Eight quantum particles joined as a Möbius ladder with four rungs: bounds from springs

Eight distinguishable particles of mass 1, except that number 8 has mass 4, move in the two-dimensional continuum at zero total momentum. They are bonded along 12, 15, 18, 23, 26, 34, 37, 45, 48, 56, 67, 78, and H = Σpᵢ²/2mᵢ + Σ_bonds v(r), with ħ = 1. Bound the ground-state energy E for v = √r and v = r.

Bounds are rounded outwards (lower ones down, upper ones up), and the constants in their formulas in the safe direction. Percentages come from the printed numbers.

If the kinetic energy is at least Σap², with each p conjugate to its bond, then E is at least the sum of the lowest levels e(a) of ap² + v. The naive split divides each particle's 1/2m equally among its bonds. Any springs kr²/2 on the bonds give a split that wastes nothing: if their ground state has ⟨r²⟩ = D on a bond, then a = kD²/2 and p = Σₗ⟨rₗ·r⟩pₗ/⟨r²⟩ (optimized Hall–Post). In the tables D, a and e are rounded down in turn, and sums count each bond of a row. For k = 1 the normal modes' z = ω² solve (z − 2)(z² − 8z + 14)(4z⁴ − 47z³ + 190z² − 304z + 154) = 0, and are 0.944, 2, 2.30, 2.59, 3.66, 4.85, 5.41, so Σω = ΣD ≈ 11.95.
bonds | naive a | D | a
12, 67 | 1/6 + 1/6 = 1/3 | 1.05714 | 0.55877
15, 37 | 1/6 + 1/6 = 1/3 | 1.04879 | 0.54998
18, 78 | 1/6 + 1/24 = 5/24 | 0.81907 | 0.33543
23, 56 | 1/6 + 1/6 = 1/3 | 1.06128 | 0.56315
26 | 1/6 + 1/6 = 1/3 | 1.05164 | 0.55297
34, 45 | 1/6 + 1/6 = 1/3 | 1.05828 | 0.55997
48 | 1/6 + 1/24 = 5/24 | 0.81087 | 0.32875

For v = √r, scaling gives e(a) ≥ 1.51575 a^(1/5). The best springs obey k ∝ 1/D^(3/4), solved by iteration (0.07 s) and rounded.
bond | naive e | e at k = 1 | tuned k | D | a | e
12 (×2) | 1.216 | 1.34919 | 0.78 | 1.18198 | 0.54485 | 1.34240
15 (×2) | 1.216 | 1.34492 | 0.78 | 1.16958 | 0.53348 | 1.33675
18 (×2) | 1.107 | 1.21828 | 0.99 | 0.85592 | 0.36263 | 1.23742
23 (×2) | 1.216 | 1.35130 | 0.77 | 1.20313 | 0.55729 | 1.34847
26 | 1.216 | 1.34638 | 0.77 | 1.19476 | 0.54956 | 1.34471
34 (×2) | 1.216 | 1.34977 | 0.78 | 1.17926 | 0.54235 | 1.34116
48 | 1.107 | 1.21339 | 1 | 0.84548 | 0.35741 | 1.23384
Summing over bonds gives E ≥ 14.265 (naive), 15.78669 (k = 1) and 15.79095 (tuned k). Parabolas α + 0.403 kr²/2 that touch v lie above it, so envelope theory gives Σα + Σω ≤ 10.314 + 10.822 × √0.403, and E ≤ 17.185. A Gaussian with variances sD has ⟨H⟩ ≤ 2.7053/s + 13.229 s^(1/4), so E ≤ 15.885 at s = 0.852. Write it as exp(−ρ²/4s). Any function of this hyperradius ρ sees at most −0.77295∇² + 6.9323 √ρ in 14 dimensions, the operator that reproduces those terms, so E ≤ 15.867.
Thus 15.79095 ≤ E ≤ 15.867. Relative to the best upper bound, the three splits fall short by 10%, 0.51% and 0.48%, and the envelope misses by 8.3%. Tuning the springs closes 5% of the gap left at k = 1.

For v = r, scaling gives e(a) ≥ 1.73721 a^(1/3). The best springs obey k ∝ 1/√D, solved by iteration (0.07 s) and rounded.
bond | naive e | e at k = 1 | tuned k | D | a | e
12 (×2) | 1.204 | 1.43085 | 0.86 | 1.13153 | 0.55055 | 1.42380
15 (×2) | 1.204 | 1.42331 | 0.86 | 1.12115 | 0.54050 | 1.41509
18 (×2) | 1.029 | 1.20703 | 0.99 | 0.84255 | 0.35139 | 1.22588
23 (×2) | 1.204 | 1.43458 | 0.85 | 1.14621 | 0.55836 | 1.43050
26 | 1.204 | 1.42589 | 0.86 | 1.13428 | 0.55323 | 1.42611
34 (×2) | 1.204 | 1.43188 | 0.86 | 1.13067 | 0.54971 | 1.42308
48 | 1.029 | 1.19896 | 1 | 0.83217 | 0.34625 | 1.21987
Summing over bonds gives E ≥ 13.923 (naive), 16.48015 (k = 1) and 16.48268 (tuned k). Parabolas α + 1.13 kr²/2 that touch v lie above it, so envelope theory gives Σα + Σω ≤ 5.980 + 11.244 × √1.13, and E ≤ 17.933. A Gaussian with variances sD has ⟨H⟩ ≤ 2.8110/s + 15.449 √s, so E ≤ 16.545 at s = 0.51. Functions of its hyperradius see at most −0.80315∇² + 4.2033 ρ in 14 dimensions, so E ≤ 16.532.
Thus 16.48268 ≤ E ≤ 16.532. Relative to the best upper bound, the three splits fall short by 16%, 0.31% and 0.30%, and the envelope misses by 8.5%. Tuning the springs closes 5% of the gap left at k = 1.